Temple and Schur bounds for Fe₅ as a sulfide-bridged cubane with a dangling site

Sites 1, 2, 3 are Fe²⁺ (s = 2); sites 4, 5 are Fe³⁺ (s = 5/2). H = Σ J Sᵢ·Sⱼ over 7 bonds (model values, cm⁻¹):
J = 250 on 2–4
J = 200 on 1–4, 3–4, 4–5
J = 50 on 1–2, 1–3, 2–3
Bound E(S), the lowest energy of total spin S, and find the ground state's spin.

Bounds are rounded outwards (lower ones down, upper ones up), and the squared elements w and the terms of Schur's sum are rounded up. Errors and differences come from the printed numbers.

With S(…) summing spins, H is H₀ = 50 S₁·S₃ + 50 S(1,3)·S₂ + 200 S(1,2,3,5)·S₄ plus V = 50 S₂·S₄. If S(1,3), S(1,2,3) and S(1,2,3,5) have spins a, b and c, H₀ has Kambe's levels ε = 25 b(b+1) − 100 c(c+1) + 100 S(S+1) − 1325. Also 50 S₂·S₄ ≥ −50×2×(5/2 + 1) = −350.

By Weyl, a sector's nth level is at least its nth ε − 350; ρ is this bound for n = 2. Its first Kambe state has ⟨H⟩ = η ≥ E, where each bond of V adds J × projection factors × the dot product of the groups it joins. V's squared elements w to other states follow from 6j symbols, and only nonzero ones are listed. Temple gives E ≥ η − Σw/(ρ − η) if η < ρ. The Schur complement gives E ≥ L if L < ρ and Σ w/(ε − 350 − L) ≤ η − L.

S = 6, 53 multiplets: (a, b, c) = (4, 6, 17/2) at ε = −4150, (3, 5, 15/2) at −2750, (4, 5, 15/2) at −2750, (4, 6, 15/2) at −2450, …
  η = −4150 + 50×(4/17)×(−95/4) = −75300/17, between −4429.412 and −4429.411, and ρ = −3100.
  To (4, 5, 15/2) at −2750: w = 50²×45/17 < 6618
  To (4, 6, 15/2) at −2450: w = 50²×225/578 < 973.2
  Temple: E ≥ −4429.412 − 7591.2/1329.411 ≥ −4435.13.
  Schur: L = −4434.97 works, as 6618/1334.97 + 973.2/1634.97 ≤ 4.958 + 0.596 = 5.554 ≤ 5.558.

S = 5, 70 multiplets: (a, b, c) = (3, 5, 15/2) at ε = −3950, (4, 5, 15/2) at −3950, (4, 6, 15/2) at −3650, (2, 4, 13/2) at −2700, …
  η = −3950 + 50×(4/15)×(−85/4) = −12700/3, between −4233.334 and −4233.333. The lowest ε is degenerate, so Weyl's E ≥ −4300 stands.

Diagonalization certifies −4434.2053 ≤ E(6) ≤ −4434.2052. Errors from that upper end, relative to η − E ≈ −4429.411 + 4434.2052 = 4.7942, with Schur and Ritz keeping the lowest Kambe states exactly:
  Weyl: ≥ −4500 (1372%)
  Temple: ≥ −4435.13 (19%)
  1 state: ≥ −4434.97 (16%), ≤ −4429.411 (100%)
  3 states: ≥ −4434.253 (1.0%), ≤ −4433.68 (11%)
  7 states: ≥ −4434.2056 (<0.01%), ≤ −4434.2012 (0.083%)
Second-order perturbation theory, −4429.411 − 6618/1400 − 973.2/1700 ≈ −4434.71, is too low by 11% of η − E.

For other spins Weyl gives E(4) ≥ −4050 from (2, 4, 13/2), E(3) ≥ −3750 from (1, 3, 11/2), E(2) ≥ −3400 from (0, 2, 9/2), and no less for the rest. So S = 6 is lowest, by between −4300 + 4434.2052 = 134.2052 and −4233.333 + 4434.2053 = 200.8723 cm⁻¹.